A band-filling lower bound for the infinite-U Hubbard model on the square bilayer at n = 2/3

Spin-½ electrons move on an infinite two-dimensional lattice with sites A and B in each cell, and the operators c are projected so that no site is doubly occupied. Each cell's bonds, with the far end's cell offset in brackets, are of two types:
  α: A–A(1,0), B–B(1,0), A–A(0,1), B–B(0,1)
  β (between the layers): A–B
Each site has five bonds.

  H = −Σ_bonds t T_ij,

with T_ij = Σ_σ (c†_iσ c_jσ + h.c.) and n_i = n_i↑ + n_i↓. Here t = 1. There are n = 2/3 electrons per site, or 4/3 per cell, and e is the ground-state energy per site. How well does Pauli's principle for the projected operators bound e?

Bounds are rounded outwards (lower ones down, upper ones up), and a tiny safety margin can shift even round values. Gaps and percentages come from the printed numbers.

All sites are equivalent, so a ground state averaged over lattice symmetries and spin rotations has ⟨n_iσ⟩ = 1/3. The projected operators obey {c_iσ, c†_jσ} = δ_ij (1 − n_i,−σ), so a level ε of the hopping matrix holds at most 2/3 of an electron of each spin. For any μ,
  e ≥ (2/3)μ + 2 avg f(ε), with f = min(0, τ) and τ = (2/3)(ε − μ),
where avg is the mean over the levels.

At wave vector k the levels solve ε² + (4 cos k₁ + 4 cos k₂)ε + 3 + 2 cos 2k₁ + 4 cos(k₁ + k₂) + 4 cos(k₁ − k₂) + 2 cos 2k₂ = 0. Let w sum the products of t over the walks of j steps from A to each site. By j:
    1: 1 on A(−1,0), A(0,−1), B, A(0,1), A(1,0). Σw² = 5.
    2: 5 on A; 2 on A(−1,−1), B(−1,0), A(−1,1), B(0,−1), B(0,1), A(1,−1), B(1,0), A(1,1); 1 on A(−2,0), A(0,−2), A(0,2), A(2,0). Σw² = 61.
    3: 13 on B; 12 on 4 sites; 6 on 4 sites; 3 on 12 sites; 1 on 4 sites. Σw² = 1001.
    4: 61 on A; 40 on 4 sites; 36 on 4 sites; 22 on 4 sites; 12 on 8 sites; 6 on 4 sites; 4 on 12 sites; 1 on 4 sites. Σw² = 18733.
    5: 221 on B; 195 on 4 sites; 140 on 4 sites; 90 on 4 sites; 80 on 8 sites; 35 on 4 sites; 30 on 4 sites; 20 on 8 sites; 10 on 8 sites; 5 on 12 sites; 1 on 4 sites. Σw² = 375745.
    6: 1001 on A; 786 on 4 sites; 690 on 4 sites; 480 on 4 sites; 360 on 8 sites; 210 on 4 sites; 170 on 4 sites; 150 on 8 sites; 60 on 8 sites; 51 on 4 sites; 30 on 8 sites; 20 on 4 sites; 15 on 8 sites; 6 on 12 sites; 1 on 4 sites. Σw² = 7858225.
The moment M_j = avg ε^j is (−1)^j w at the start, and M_2j = Σw². So M_2 = 5, M_4 = 61, M_6 = 1001 and M_8 = 18733, and odd ones vanish.

A site's |t| add up to 5, so x = ε/5 lies in [−1, 1], and any polynomial p(x) ≤ f there gives a bound. It suffices that p ≤ 0 and p ≤ τ, which exact root isolation confirms. The mean of x^j is M_j/5^j.
  μ = 0: τ = (2/3)ε, p = −1.864x² + 1.667x − 0.373, and 0 + 2(−0.373 − 1.864 × 0.2) gives e ≥ −1.4916.
  μ = 0: τ = (2/3)ε, p = 1.262x⁴ − 2.651x² + 1.667x − 0.279, and 0 + 2(−0.279 − 2.651 × 0.2 + 1.262 × 0.0976) gives e ≥ −1.3721.
  μ = 0: τ = (2/3)ε, p = −2.484x⁶ + 4.436x⁴ − 3.577x² + 1.667x − 0.213, and 0 + 2(−0.213 − 3.577 × 0.2 + 4.436 × 0.0976 − 2.484 × 0.064064) gives e ≥ −1.3092.
For the last, with each entry rounded from its exact value:
ε | τ | f | p
−5 | −3.333 | −3.333 | −3.505
−3.75 | −2.500 | −2.500 | −2.514
−2.5 | −1.667 | −1.667 | −1.702
−1.25 | −0.833 | −0.833 | −0.837
0 | 0 | 0 | −0.213
1.25 | 0.833 | 0 | −0.003
2.5 | 1.667 | 0 | −0.035
3.75 | 2.500 | 0 | −0.013
5 | 3.333 | 0 | −0.171

Upper bounds come from trial states. Uncorrelated sites, filled at random, have energy 0. A Fermi sea with one fixed spin direction on each site (a net spin of 0.33 per site) gives e ≤ −0.8259. Separate strips holding 4/5 of the bonds, in matrix-product states of bond dimension 50, give e ≤ −0.7776. A gap is the distance from a lower bound to −0.8259, relative to the energy 0.8259 gained over the uncorrelated sites.

Higher degrees use longer walks:
highest degree allowed | μ | lower bound | gap | seconds
2 | 0 | −1.4916 | 81% | 0.1
4 | 0 | −1.3721 | 66% | <0.1
6 | 0 | −1.3092 | 59% | 0.1
8 | 0 | −1.2835 | 55% | 0.1
12 | 0 | −1.2563 | 52% | 0.2
16 | 0 | −1.2453 | 51% | 0.3
24 | 0 | −1.2357 | 50% | 0.5

Without the projection, the degree-24 bound on the free band is −1.6692, a gap of 102%. The table's last row closes 51% of that.

Anderson's bound instead spreads one cell of H − μN over equivalent terms of an operator h on the sites A01 A10 A11 B11 A12 A21, numbered from 1, and takes its lowest level over all particle numbers. Sites are named by position, so B10 is site B of cell (1,0). The best weights, at μ = 1.46, round to
  h = −4(T_13 + T_23 + T_35 + T_36)/4 − T_34 − 0.79(n_1 + n_2 + n_5 + n_6)/4 − 1.93 n_3 − 0.2 n_4.
With 0, 1, 2, … electrons the lowest levels are about 0.00, −3.46, −4.220, −4.245, −4.257, −4.254, −2.92. The proved minimum gives e ≥ [−4.2567 + 1.46 × 4/3]/2 ≥ −1.1551. A separate certificate, not shown, has less rounded coefficients, and its own minimum over all particle numbers gives −1.1548.
Below, n varies, and new upper bounds are from mean-field states.
n | no projection | degree 24 | cluster | upper bound
1/8 | −0.5361 | −0.5305 | −0.6251 | −0.4569
1/4 | −0.9215 | −0.8879 | −1.0984 | −0.7185
1/2 | −1.4499 | −1.2519 | −1.3229 | −0.9188
2/3 | −1.6692 | −1.2357 | −1.1548 | −0.8259
3/4 | −1.7481 | −1.1154 | −1.0148 | −0.7185
7/8 | −1.8262 | −0.7625 | −0.6251 | −0.4569
The cluster beats the degree-24 bound at n = 2/3, 3/4 and 7/8.

Result: −1.1548 ≤ e ≤ −0.8259, a gap of 40%. The lower bound comes from the separate certificate for the cluster.